Bounds on the magnetization of the Emery model on the CuO chain

Spin-½ holes move on an infinite one-dimensional lattice with sites A and B in each cell. A is copper, and the rest oxygen. Each cell's bonds, with the far end's cell offset in brackets, are A–B, B–A(1). Each site has two bonds.

  H = Σ_bonds [−t T_ij + V n_i n_j] + Σ_sites [U d_i + ε n_i],

with T_ij = Σ_σ (c†_iσ c_jσ + h.c.), n_i = n_i↑ + n_i↓ and d_i = n_i↑ n_i↓. Here t = 1 and V = 1; U = 8, ε = 0 on A; U = 3, ε = 4 on B. There are n = 1/2 holes per site, or 1 per cell. Let m be twice the total Sᶻ per site, and e(m) the lowest energy per site at that m. How large can m be in a ground state, with and without a field term −b m?

Bounds are rounded outwards (lower ones down, upper ones up), the lines' intercepts down and trial values Φ up. Percentages come from the printed numbers, and the percentage of saturation is rounded up.

Lower bounds come from Anderson's argument. In a symmetry-averaged state equivalent terms have equal means, so one cell of H − μ Σ n_i − 2bSᶻ has the same mean as any cluster operator h with the same total coefficient for each type of term. That mean is at least the lowest level of h over all particle numbers. The coefficients are optimized on the sites A0 B0 A1 B1, and then on A0 B0 A1 B1 A2 B2 A3, there with T_ij and S_i·S_j allowed on further pairs (S_i the spin at i), in 2 s a point. Sites are named by position, so B1 is site B of cell 1. Upper bounds are from matrix-product states of bond dimension up to 56. The gap between the two is given relative to the energy 0.1951 that the lowest trial state gains over uncorrelated sites, filled at random so as to minimize just the on-site terms. These have energy 0.

At m = 1/10, with sites numbered from 1 as listed, the coefficients on four sites, at μ = 0.41 and b = 0.05, round to
  h = −0.94 T_12 − 0.95 T_23 − 0.11 T_34 + 3.14 d_1 + 4.86 d_3 + 3.22 d_2 − 0.22 d_4 + 0.59 n_1 n_2 + 1.23 n_2 n_3 + 0.18 n_3 n_4 + 3.59 n_2 + 0.1 n_1 − 0.51 n_3 − 0.05 Sᶻ_1 − 0.05 Sᶻ_3 − 0.06 Sᶻ_2 − 0.04 Sᶻ_4.
With 0, 1, 2, … holes the lowest levels are about 0.00, −0.817, −0.842, −0.797, −0.70, 2.07, 6.42, 14.50, 25.36. The proved minimum gives e ≥ [−0.8425 + 0.41 + 0.05 × 0.2]/2 ≥ −0.2113. A separate certificate, not shown, has less rounded coefficients, and its own minimum over all particle numbers gives −0.2109.

At m = 1/3, the coefficients on four sites, at μ = 0.466 and b = 0.055, round to
  h = −0.976 T_12 − 0.927 T_23 − 0.097 T_34 + 3.274 d_1 + 4.726 d_3 + 3.171 d_2 − 0.171 d_4 + 0.406 n_1 n_2 + 1.383 n_2 n_3 + 0.211 n_3 n_4 + 3.586 n_2 − 0.052 n_4 + 0.115 n_1 − 0.581 n_3 − 0.054 Sᶻ_1 − 0.056 Sᶻ_3 − 0.078 Sᶻ_2 − 0.032 Sᶻ_4.
The levels are about 0.00, −0.872, −0.899, −0.854, −0.76, 2.07, 6.36, 14.36, 25.14. The proved minimum gives e ≥ [−0.8988 + 0.466 + 0.055 × 2/3]/2 ≥ −0.1981.

The table's other lower bounds, including all those on 7 sites, come from separate certificates that are not shown. Unless stated otherwise, what follows uses the better lower bound in each row. Full polarization is m = 1/2. Each certificate holds at every m, as a line of slope b below e(m).
m | lower bound, 4 sites | lower bound, 7 sites | upper bound | gap | the better bound's line
0 | −0.2163 | −0.1966 | −0.1951 | 0.77% | −0.1966
1/10 | −0.2109 | −0.1954 | −0.1943 | 0.56% | −0.1972 + 0.018m
1/6 | −0.2073 | −0.1940 | −0.1930 | 0.51% | −0.1979 + 0.023m
1/4 | −0.2026 | −0.1917 | −0.1908 | 0.46% | −0.2015 + 0.039m
3/10 | −0.1999 | −0.1898 | −0.1892 | 0.31% | −0.2015 + 0.039m
1/3 | −0.1981 | −0.1885 | −0.1880 | 0.26% | −0.2015 + 0.039m
1/2 | −0.1888 | −0.1820 | −0.1818 | 0.10% | –
At full polarization any large enough b will do, so no line is listed.

Without a field, no line may lie above a trial energy at the ground state's m. Here the state with m = 0 reaches −0.1951, so m ≤ (−0.1951 + 0.1972)/0.018 ≤ 0.12. That is 24% of saturation at most. By convexity and spin reversal e(0) is the minimum, so full polarization costs at least −0.1820 + 0.1951 = 0.0131 and at most −0.1818 + 0.1966 = 0.0148 per site. To beat the state with m = 3/10, saturation needs b ≥ (−0.1820 + 0.1892)/0.2 ≥ 0.036.

In a field, m minimizes e − bm. A line a + sm and a trial value Φ of e − bm then require a + (s − b)m ≤ Φ.
  At b = 0.02 the state with m = 1/6 reaches −0.1963, so m ≤ (−0.1963 + 0.2015)/(0.039 − 0.02) ≤ 0.28.
  At b = 0.04 the state with m = 1/2 reaches −0.2018, so m ≥ (−0.2018 + 0.2015)/(0.039 − 0.04) ≥ 0.30.

Convexity also brackets the field that holds a given m between chords (lower limits under 0.01 are left out):
  m = 1/10: b ≤ (−0.1908 + 0.1954)/0.15 ≤ 0.04
  m = 1/6: b ≤ (−0.1892 + 0.1940)/(2/15) ≤ 0.04
  m = 1/4: b ≥ (−0.1917 + 0.1943)/0.15 ≥ 0.01 and b ≤ (−0.1818 + 0.1917)/0.25 ≤ 0.04
  m = 3/10: b ≥ (−0.1898 + 0.1930)/(2/15) ≥ 0.02 and b ≤ (−0.1818 + 0.1898)/0.2 ≤ 0.04
  m = 1/3: b ≥ (−0.1885 + 0.1908)/(1/12) ≥ 0.02 and b ≤ (−0.1818 + 0.1885)/(1/6) ≤ 0.05